How low can the lattice energy of rigid-ion La₂WO₆ be, over all crystal structures?

Ions are modelled as classical hard spheres with central point charges: La³⁺ of radius 1.15 Å, W⁶⁺ of radius 0.6 Å and O²⁻ of radius 1.4 Å. Two ions that don't overlap have the energy Z_i Z_j/r, with r in Å, so the unit is e²/(4πε₀ Å), about 14.4 eV. The radii only define a model, which needn't reproduce a real compound. Bound E₀, the infimum of the Ewald energy per formula unit over all periodic arrangements with the composition La₂WO₆, at any density and with any cell.

Bounds are rounded outwards (lower ones down, upper ones up), and the separate crystals' energies up. Gaps come from the printed bounds, as does the final percentage saved, which is rounded up.

Onsager spreads each charge over its ion's surface. By Newton's theorem no pair energy changes, and the total with the self-energies Z²/(2R) is a nonnegative field energy. So E₀ ≥ −(18/1.15 + 36/0.6 + 24/1.4)/2 ≈ −(15.6522 + 60 + 17.1429)/2 ≥ −46.4. Shells of like sign may overlap, since that only lowers their repulsion. So the cations' shells can grow by δ if the anions' shrink by δ. The best δ solves 18/(1.15 + δ)² + 36/(0.6 + δ)² = 24/(1.4 − δ)², and δ = 0.55 gives E₀ ≥ −(18/1.7 + 36/1.15 + 24/0.85)/2 ≈ −(10.5882 + 31.3043 + 28.2353)/2 ≥ −35.07.

The contact distances are La–La 2.3, La–W 1.75, La–O 2.55, W–W 1.2, W–O 2, O–O 2.8, and the radius ratios are 0.82 and 0.43. Each structure type (or its antitype) below has its free parameters tuned within a range and is shrunk until ions touch. Only the nearest shells are listed.
type | O around La | O around W | touching, to 0.5% | volume (Å³) | E, at most
K₂PtCl₆ | 12 at 2.91, 12 at 4.99 | 6 at 2.00, 24 at 4.63 | W–O | 139 | −26.23
The first is Fm-3m with a = 8.230, La at (1/4, 1/4, 1/4), W at (0, 0, 0), O at (0.243, 0, 0). Separate crystals, La₂O₃ (corundum type, −9.814) + WO₃ (ReO₃ type, −17.907), give −27.72, which is lower.
The K₂PtCl₆ type lies 8.84 above the better smearing bound. No shells overlap in it, so all of that is field energy.

More generally, replace each pair energy by a smooth h_ij(r) that is no larger beyond contact. If the matrix of Fourier transforms ĥ_ij(k) is positive semidefinite, the sum of h over all pairs and self-pairs is a sum of squares over k, so E₀ ≥ −[2h_LaLa(0) + h_WW(0) + 6h_OO(0)]/2. A semidefinite program takes h_ij as a Gaussian-smoothed pair energy plus a polynomial in r² times a Gaussian, and interval arithmetic verifies it. Its dual is the relaxed optimum, a set of neighbour shells (uncertified, and counted only above 0.02 neighbours) that no crystal need have. Gaps are relative to the best lattice energy found.
method | O touching La | O touching W | h_LaLa(0), h_WW(0), h_OO(0) | lower bound | gap | seconds (per Gaussian width)
ionic radii | – | – | 7.826, 60.000, 2.857 | −46.4 | 67% | –
shifted radii | – | – | 5.294, 31.304, 4.706 | −35.07 | 27% | –
degree 3 | 5.34 | 12 | 4.448, 24.084, 4.863 | −31.08 | 12% | 2.1
degree 7 | 4.4 | 10.2 | 4.276, 23.136, 4.651 | −29.80 | 7.5% | 3.1
degree 15 | 4.58 | 9.97 | 4.256, 23.070, 4.644 | −29.73 | 7.3% | 4.8
degree 23 | 4.59 | 9.96 | 4.256, 23.071, 4.644 | −29.73 | 7.3% | 8.1
So −29.73 ≤ E₀ ≤ −27.72.

nearest shells | relaxed optimum | K₂PtCl₆ type
La around La | 0.61 at 4.55, 5.28 at 6.77 | 6 at 4.12, 12 at 5.82
W around La | 4.68 at 4.01, 5.23 at 6.23 | 4 at 3.56, 12 at 6.82
O around La | 4.59 at 2.55, 9.65 at 4.31 | 12 at 2.91, 12 at 4.99
W around W | 9.2 at 3.47, 1.02 at 4.20 | 12 at 5.82, 6 at 8.23
O around W | 9.96 at 2.00, 25.3 at 3.73 | 6 at 2.00, 24 at 4.63
O around O | 12 at 2.80, 11.4 at 4.23 | 4 at 2.83, 4 at 2.99
Without the hard cores between like charges, the bound falls to −31.45, and the optimum has O–O pairs at 2.26.

So forming La₂WO₆ from the separate crystals above can save at most 7.3% of their lattice energy.